Stark shift of HSF at 60 kV/cm

Treat HSF as a rigid rotor with principal axes a, b and c, ignoring nuclear spin. Its calculated dipole (B3LYP/def2-TZVPPD) is 1.2 D along the a axis and 0.8 D along the b axis. With no angular momentum about the field, a state is a function of the field's direction n = (x, y, z) in the frame (a, b, c). In GHz, with its rounded rotational constants, a coupling of 0.5034 per D·kV/cm and L = −i n×∇ on the unit sphere,

H = 290 L_x² + 15.6 L_y² + 14.8 L_z² − 36.2x − 24.2y.

Bound its lowest eigenvalue E, and how well 60 kV/cm orients the dipole. All claims are about this model, not about experiment.

Bounds, including derived ones and any figure marked "at least", are rounded outwards (lower ones down, upper ones up), and the field term's minimum is rounded down. Gaps and percentages come from the printed bounds.

The field term alone gives E ≥ −43.5441. To use the kinetic energy, take Barta's bound E ≥ min Hψ/ψ with ψ = exp(k·n). The linear part of this local energy is (30.4k_x − 36.2)x + (304.8k_y − 24.2)y, when k_z = 0, and the rest is −290(n×k)_x² − 15.6(n×k)_y² − 14.8(n×k)_z². Cancelling the linear part, with k ≈ (1.19, 0.0794, 0), proves E ≥ −24.0. The better choice k = (0.8, 0.075, 0) has

Hψ/ψ ≈ −11.88x − 1.34y − 0.083x² + 1.776xy − 9.472y² − 11.615z².

Add 11.62(x² + y² + z² − 1), which is zero, and complete the squares:

11.54(x + 0.07697y − 0.5149)² + 2.08(y − 0.1023)² + 0.00475z² − 14.7.

Done in exact fractions, this gives E ≥ −14.71.

From above, k = (0.95, 0.08, 0) has |⟨n⟩| = coth 2|k| − 1/(2|k|) = 0.520681, with |k| = 0.953362, and energy (0.520681/0.953362)(15.2·0.95² + 152.4·0.08² − 36.2·0.95 − 24.2·0.08). Hence E ≤ −11.81.

For a convergent ladder, keep the spherical harmonics up to J, and within the rest replace the field term by its minimum, about −43.5441. That lowers H and leaves only shell J + 1 coupled; higher shells lie above 14.8(J + 2)(J + 3) − 43.5441. At J = 0 the coupled levels solve E = −36.2²/[3(−13.14 − E)] − 24.2²/[3(261.26 − E)], the rest of shell 1 lies at 262.06, and the bound is the least of all these.

J | lower | Ritz (upper) | gap/|E| | time
0 | −29 | 0 | 243% | 5 ms
1 | −12.5 | −11.1 | 12% | 6 ms
2 | −11.920 | −11.902 | 0.15% | 7 ms
3 | −11.916111 | −11.916034 | 0.00065% | 9 ms
4 | −11.916102 | −11.916101 | 8.4×10⁻⁶% | 9 ms

So the exponentials miss E by 23% from below and 0.89% from above, and the ladder passes them at J = 1 and J = 2. Second-order perturbation theory, −(36.2²/30.4 + 24.2²/304.8)/3 = −15.01, is too low by at least 3.0. Harmonic libration about the field, with quanta 35.90 and 93.49, gives half their sum less 43.5441, or 21.15, too high by at least 33. Taken alone, the dipole along a gives [−11.396, −11.395] and the dipole along b gives [−0.64023, −0.64022]; their sum is too low by at least 0.11.

E is concave in the field, and its slope against the relative field is −√(36.2² + 24.2²)⟨cos⟩, for the angle between dipole and field. At 59.4 and 60.6 kV/cm it is at least −11.71721 and −12.11595, against at most −11.9161 midway. So (−11.71721 + 11.9161)/0.01 ≤ √(36.2² + 24.2²)⟨cos⟩ ≤ (−11.9161 + 12.11595)/0.01, and for HSF ⟨cos⟩ lies in [0.4567, 0.4590]. The last Ritz state has ⟨n⟩ = (0.522, 0.043, 0), uncertified, for a dipole along (0.831, 0.556, 0). The next eigenvalue of this H, 30.4 above E without a field, lies in [35.44816, 35.44818] by the last row's matrices, which is 47.3642 to 47.3643 above it.

Gaps and ratios use the printed bounds unless stated. Intermediate decimals and uncertified values are each rounded from full precision. The comparisons with E use the table's best bounds, which are tighter than the worked exponentials'.